An interlayer exciton in a magnetic field

The carriers' planes are d = 0.5 apart, so v = 1/√(r² + 0.25). In excitonic units the relative motion in the continuum plane has H = −½∇² + V, with V = −v + 0.125r² for equal masses and zero pseudomomentum in a field B = 1. Enclose E, the lowest level with angular momentum m = 3.

Bounds are rounded outwards (lower ones down, upper ones up), and coefficients so as to lower each tangent and raise the parabola. Gaps and percentages come from the printed numbers.

On radial functions, with measure r dr, H = −½(d²/dr² + (1/r)d/dr) + 4.5/r² + V. Near 0, v ≈ 2 − 4r², and far out v ≈ 1/r − 0.125/r³. Since V ≥ −1/r, the Coulomb level with no nodes, n = 7/2, gives E ≥ −1²/(2·3.5²) = −2/49. V is convex in 1/r, so it lies above its tangent at r = 2.5, 2.328 − 4.85/r. Hence E ≥ 2.328 − 4.85²/(2·3.5²) ≥ 1.367. V is concave in r², so it lies below the parabola −0.54 + 0.1492r² that touches at r = 2.7. Its frequency is ω = √0.2984, so E ≤ −0.54 + 4ω ≤ 1.646.

The positive function ψ = r³ (r + 32)^(544) exp(−17.16r) has
  Hψ/ψ = V − 147.2328 + 0.56/r + 9394.54/(r + 32) − 147696/(r + 32)².
Interval arithmetic shows that this exceeds 1.59 everywhere, so by Barta's theorem E does too.
Some values, each from the unrounded v:
r | r·v | V | tangent | parabola | Hψ/ψ
0.08 | 0.158 | −1.97 | −58.3 | −0.539 | 7.12
0.3 | 0.514 | −1.70 | −13.8 | −0.527 | 2.22
0.7 | 0.814 | −1.10 | −4.60 | −0.467 | 1.64
1 | 0.894 | −0.769 | −2.52 | −0.391 | 1.62
2 | 0.970 | 0.0149 | −0.0970 | 0.0568 | 1.61
3 | 0.986 | 0.796 | 0.711 | 0.803 | 1.60
4 | 0.992 | 1.75 | 1.12 | 1.85 | 1.66
7 | 0.997 | 5.98 | 1.64 | 6.77 | 2.61
10 | 0.999 | 12.4 | 1.84 | 14.4 | 5.17

Temple's E ≥ ⟨H⟩ − variance/(ρ − ⟨H⟩) needs a floor ρ under all but one level of m = 3. The tangent at r = 2.9, with n = 9/2, gives 3.143 − 7.055²/(2·4.5²) ≥ 1.914. Counting nodes in a staircase below V gives ρ = 2.59. The trial φ = r³ (1 + 1.8r)exp(−1.8r) has Hφ = r³ (12.96 − 2.916r)exp(−1.8r) + Vφ, so ⟨H⟩ ≈ 1.0800 − 0.4063 + 0.9902 = 1.6639, the first term being kinetic, with variance 0.131. Subtracting 0.131/0.926 gives E ≥ 1.52.

Lehmann's and Ritz's bounds from r³ (1 + αr)exp(−αr), with a geometric sequence of α chosen afresh in each row. The moments (uncertified) are Ritz's, and the variance is that of the mixture with the highest Temple bound. Gaps are relative to the last ⟨v⟩.
functions | first α | ratio | ⟨r⟩ | ⟨v⟩ | variance | lower | upper | gap/⟨v⟩ | seconds, given the α
1 | 1.8 | – | 2.67 | 0.406 | 0.13 | 1.52 | 1.67 | 0.37 | 0.005
2 | 2 | 1.3 | 2.67 | 0.399 | 0.048 | 1.579 | 1.629 | 0.12 | 0.007
3 | 2.3 | 1.2 | 2.63 | 0.402 | 0.018 | 1.597 | 1.614 | 0.042 | 0.008
5 | 2 | 1.2 | 2.60 | 0.403 | 0.010 | 1.6044 | 1.6088 | 0.011 | 0.01
8 | 2 | 1.2 | 2.61 | 0.402 | 0.0011 | 1.60736 | 1.60792 | 0.0014 | 0.02
12 | 0.9 | 1.2 | 2.61 | 0.402 | 2.7e-5 | 1.607749 | 1.607774 | 6.2e-5 | 0.02
17 | 0.5 | 1.2 | 2.61 | 0.402 | 1.0e-5 | 1.6077634 | 1.6077719 | 2.1e-5 | 0.03

So 1.6077634 ≤ E ≤ 1.6077719. Half of the variance comes from r < 3.0 with one function, and from r < 6.7 with 17. Relative to ⟨v⟩, the earlier lower bounds fall short of the best upper one by 410% (Coulomb), 60% (tangent) and 4.4% (Barta).

Some low levels:
m, level | tangent | parabola | lower | upper
0, 1 | −0.896 | −0.269 | −0.48163 | −0.48160
1, 1 | 0.143 | 0.488 | 0.38050 | 0.38051
0, 2 | 0.143 | 1.0873 | 0.87884 | 0.87887
2, 1 | 0.791 | 1.0873 | 1.02919 | 1.02921
1, 2 | 0.791 | 1.646 | 1.49324 | 1.49341
0, 3 | 0.791 | 2.185 | 1.98671 | 1.98758
So 2p lies at least 0.498 below 2s.